Bounds on the lowest ²Σ⁺ and ⁴Σ⁺ levels of HeH₅⁴⁺ (line, R = 2 bohr)

Three electrons move in the continuum around fixed nuclei: He, H(1), H(2), H(3), H(4) and H(5) lie on a line in that order, with spacing R, where R = 2. In atomic units Ĥ = h₁ + h₂ + h₃ + 1/r₁₂ + 1/r₁₃ + 1/r₂₃, with h = −∇²/2 − 2/r_He − 1/r_H(1) − 1/r_H(2) − 1/r_H(3) − 1/r_H(4) − 1/r_H(5). Energies omit the nuclear repulsion, 4·1/2 + 2/2 + 3·1/4 + 2/4 + 2·1/6 + 2/6 + 1/8 + 2/8 + 2/10 ≈ 5.492. The point group is C∞v, of whose rotations about the z axis only multiples of 45° are used to sort the states. In each of the sectors ²Σ⁺ (totally symmetric) and ⁴Σ⁺, the levels are E₀ ≤ E₁ ≤ …, with each multiplet counted once. Enclose E₀.

Bounds are rounded outwards (lower ones and ρ down, upper ones up). Percentage gaps come from the printed numbers.

The simplest bound unites the centres. With the hydrogen-like g_A = −∇²/2 − 7/r_A, h = (2/7)g_He + (1/7)g_H(1) + (1/7)g_H(2) + (1/7)g_H(3) + (1/7)g_H(4) + (1/7)g_H(5), so dropping the repulsion and filling each g's shells gives at least −55.125 for doublets (1s² 2s) and −36.75 for quartets (1s 2s 2p). The states of h below −0.97 are counted by the eigenvalues above 1 of its Birman–Schwinger kernel. Expanding that in 3036 Sturmians, with a bound on the rest, shows that eigenvalue number 26 is at most 0.989, so there are only 25: 11×σ + 5×π + 2×δ. Gaussian orbitals |i⟩ approximate those, and 2×π + 3×σ more allow for correlation. Bounds on their residuals prove h ≥ Σ eᵢ|i⟩⟨i| − 0.97(1 − P), where P projects on all 32. These are the main ones used below, with their radius about the centre of charge, their mean inverse distance from each kind of centre (which shows where they sit) and their e:

orbital | √⟨r²⟩ | ⟨1/r_He⟩ | ⟨1/r_H(1)⟩ | ⟨1/r_H(2)⟩ | ⟨1/r_H(3)⟩ | ⟨1/r_H(4)⟩ | ⟨1/r_H(5)⟩ | e
1σ | 4.22 | 1.93 | 0.56 | 0.26 | 0.17 | 0.13 | 0.10 | −3.1720
2σ | 1.99 | 0.34 | 0.68 | 0.87 | 0.55 | 0.28 | 0.17 | −2.5037
3σ | 2.84 | 0.31 | 0.57 | 0.43 | 0.73 | 0.55 | 0.26 | −2.3077
4σ | 3.45 | 0.29 | 0.49 | 0.53 | 0.43 | 0.68 | 0.39 | −2.0747
5σ | 3.8 | 0.26 | 0.38 | 0.55 | 0.61 | 0.48 | 0.51 | −1.8073
1π | 3.2 | 0.39 | 0.48 | 0.41 | 0.28 | 0.19 | 0.13 | −1.6666
1δ | 3.8 | 0.24 | 0.31 | 0.32 | 0.26 | 0.19 | 0.14 | −1.1855

Without repulsion a configuration has its bare energy, the sum of its e. Bazley's projection restores part of the repulsion: by Cauchy–Schwarz, 1/r₁₂ is at least the operator that is (Q r₁₂ Q)⁻¹ on a set Q of orbital pairs and 0 elsewhere. One use of it is to split Ĥ into pairs, as half the sum of hᵢ + hⱼ + 2/rᵢⱼ. Each term is then above −5.233 (³Σ⁺) as a triplet and −5.234 (¹Σ⁺) as a singlet. That gives (3/4)(−5.233 − 5.234) ≥ −7.851 for doublets, which have on average 3/2 pairs of each kind, and (3/2)(−5.233) ≥ −7.850 for quartets, whose three pairs are all triplets. With the three projected repulsions kept together, a state with an electron outside P is only known to lie above the other two electrons' bound plus that electron's −0.97. That is a ceiling on the bounds, at −5.474 − 0.97 = −6.444 for doublets and −5.426 − 0.97 = −6.396 for quartets. With all pairs in Q, the sectors with the lowest bounds are:

sector | lowest configuration | bare | configurations | E₀ ≥
²Σ⁺ | (1σ)² 2σ | −3.1720 − 3.1720 − 2.5037 = −8.8477 | 1750 | −7.482
²Π | (1σ)² 1π | −3.1720 − 3.1720 − 1.6666 = −8.0106 | 2163 | −6.640
²Δ | (1σ)² 1δ | −3.1720 − 3.1720 − 1.1855 = −7.5295 | 1284 | ceiling
²Σ⁻ | 1σ (1π)² | −3.1720 − 1.6666 − 1.6666 = −6.5052 | 840 | ceiling
⁴Σ⁺ | 1σ 2σ 3σ | −3.1720 − 2.5037 − 2.3077 = −7.9834 | 714 | −7.208
⁴Π | 1σ 2σ 1π | −3.1720 − 2.5037 − 1.6666 = −7.3423 | 1008 | −6.505
⁴Δ | 1σ 2σ 1δ | −3.1720 − 2.5037 − 1.1855 = −6.8612 | 576 | ceiling
⁴Σ⁻ | 1σ (1π)² | −3.1720 − 1.6666 − 1.6666 = −6.5052 | 476 | ceiling

The next bare energies in ²Σ⁺ are (1σ)² 3σ at −8.6517, (1σ)² 4σ at −8.4187 and 1σ (2σ)² at −8.1794. The next bare energies in ⁴Σ⁺ are 1σ 2σ 4σ at −7.7504, 1σ 3σ 4σ at −7.5544 and 1σ 2σ 5σ at −7.4830. With Q limited to pairs of the lowest orbitals (120 s in all), the ceiling and the first two levels' bounds are:

orbitals | ²Σ⁺ ceiling | E₀ ≥ | E₁ ≥ | ⁴Σ⁺ ceiling | E₀ ≥ | E₁ ≥
2 | −6.475 | −7.813 | −7.788 | −6.450 | −7.729 | −7.555
3 | −6.474 | −7.579 | −7.531 | −6.398 | −7.503 | −7.307
4 | −6.472 | −7.527 | −7.310 | −6.398 | −7.235 | −7.222
7 | −6.470 | −7.524 | −7.303 | −6.397 | −7.216 | −6.978
11 | −6.464 | −7.517 | −7.296 | −6.397 | −7.213 | −6.969
17 | −6.457 | −7.506 | −7.286 | −6.396 | −7.211 | −6.966
25 | −6.454 | −7.501 | −7.280 | −6.396 | −7.209 | −6.962
28 | −6.449 | −7.492 | −7.271 | −6.396 | −7.209 | −6.961
32 | −6.444 | −7.482 | −7.262 | −6.396 | −7.208 | −6.959

For a normalized ψ of K symmetrized correlated Gaussians, λ = ⟨Ĥ⟩ is an upper bound and r = (Ĥ − λ)ψ is the residual. If λ < ρ ≤ E₁, then (Ĥ − E₀)(Ĥ − ρ) ≥ 0, which gives Temple's E₀ ≥ λ − ‖r‖²/(ρ − λ). Even with half its kinetic energy, h is certified to stay above −7.5. So with T the electrons' kinetic energy and any s > 0, Ĥ + c ≥ (T + s)/2 for c = 22.5 + s/2. Dividing the product by Ĥ + c discounts the residual's short wavelengths, and gives the weighted bound E₀ ≥ λ − μ(ρ + c)/(ρ − λ) for a certified μ ≥ 2⟨r|(T + s)⁻¹|r⟩. Both norms are rounded up far enough to cover the rounding of λ.

²Σ⁺ has ρ = −7.262, s = 5 and c = 25:

K | λ | ‖r‖² | μ | Temple's bound | weighted bound | seconds
4 | −6.978 | 5.32 | 0.193 | no bound | no bound | 0.4
8 | −7.111 | 3.90 | 0.116 | no bound | no bound | 0.8
16 | −7.291 | 4.94 | 0.114 | −177.7 | −77.020 | 2.3
32 | −7.359 | 2.85 | 0.0457 | −36.8 | −15.716 | 5.7
64 | −7.385 | 2.06 | 0.0172 | −24.2 | −9.866 | 20
128 | −7.393 | 1.24 | 0.00585 | −16.86 | −8.186 | 69
256 | −7.396 | 0.627 | 0.00157 | −12.08 | −7.604 | 280

In the last row ρ − λ = 0.134, so the weighted bound subtracts 0.00157·17.738/0.134 ≤ 0.208.

⁴Σ⁺ has ρ = −6.959, s = 5 and c = 25:

K | λ | ‖r‖² | μ | Temple's bound | weighted bound | seconds
4 | −6.954 | 5.34 | 0.184 | no bound | no bound | 0.4
8 | −7.080 | 4.00 | 0.111 | −40.2 | −23.631 | 0.9
16 | −7.138 | 3.43 | 0.0694 | −26.4 | −14.133 | 2.1
32 | −7.172 | 2.27 | 0.0356 | −17.9 | −10.188 | 5.4
64 | −7.188 | 1.48 | 0.0129 | −13.66 | −8.205 | 19
128 | −7.194 | 0.914 | 0.00430 | −11.09 | −7.525 | 65
256 | −7.1965 | 0.538 | 0.00108 | −9.47 | −7.2786 | 250

In the last row ρ − λ = 0.2375, so the weighted bound subtracts 0.00108·18.041/0.2375 ≤ 0.0821.

Here are the lower bounds together. In brackets is each one's gap to the best upper bound, relative to the ionization energy (the ion's ground energy, from a separate trial function, less this level's upper bound: −5.444 + 7.396 = 1.952 for ²Σ⁺) and the mean electron repulsion (0.713 for ⁴Σ⁺).

method | ²Σ⁺ | ⁴Σ⁺
united centres | −55.125 (2445%) | −36.75 (4145%)
bare | −8.8477 (74%) | −7.9834 (110%)
pairs | −7.851 (23%) | −7.850 (92%)
Bazley, 32 orbitals | −7.482 (4.4%) | −7.208 (1.6%)
Temple | −12.08 (240%) | −9.47 (319%)
weighted | −7.604 (11%) | −7.2786 (12%)
E₀ ∈ | [−7.482, −7.396] | [−7.208, −7.1965]

⁴Σ⁺ − ²Σ⁺ is in [0.188, 0.2855], and the first row whose bound on ⁴Σ⁺ proves that order is "Bazley, 32 orbitals". Adding at least 5.491 for the centres puts ²Σ⁺ above −1.991, at least 1.356 above separated ground-state He + H + H⁺ + H⁺ + H⁺ + H⁺ (at most −(2 − 5/16)² − 1/2 ≤ −3.347, by a screened 1s² trial function). Adding at least 5.491 for the centres puts ⁴Σ⁺ above −1.717, at least 1.283 above separated ground-state He⁺ + H + H + H⁺ + H⁺ + H⁺ (−2 − 1/2 − 1/2 = −3). The lowest doublet is ²Σ⁺, as the same methods give ²Π ≥ −6.640 and at least −6.444 in every other sector. The lowest quartet is ⁴Σ⁺, as the same methods give ⁴Π ≥ −6.505 and at least −6.396 in every other sector. The last trial functions have these means, which are not bounds (Σ runs over the electrons or their pairs, and equivalent centres are averaged):

state | kinetic energy | r₁₂ | Σ1/rᵢⱼ | Σ1/r_He | Σ1/r_H(1) | Σ1/r_H(2) | Σ1/r_H(3) | Σ1/r_H(4) | Σ1/r_H(5)
²Σ⁺ | 3.290 | 4.63 | 1.124 | 3.132 | 1.585 | 1.166 | 1.281 | 0.973 | 0.541
⁴Σ⁺ | 3.305 | 5.18 | 0.713 | 2.445 | 1.478 | 1.506 | 1.319 | 1.296 | 0.725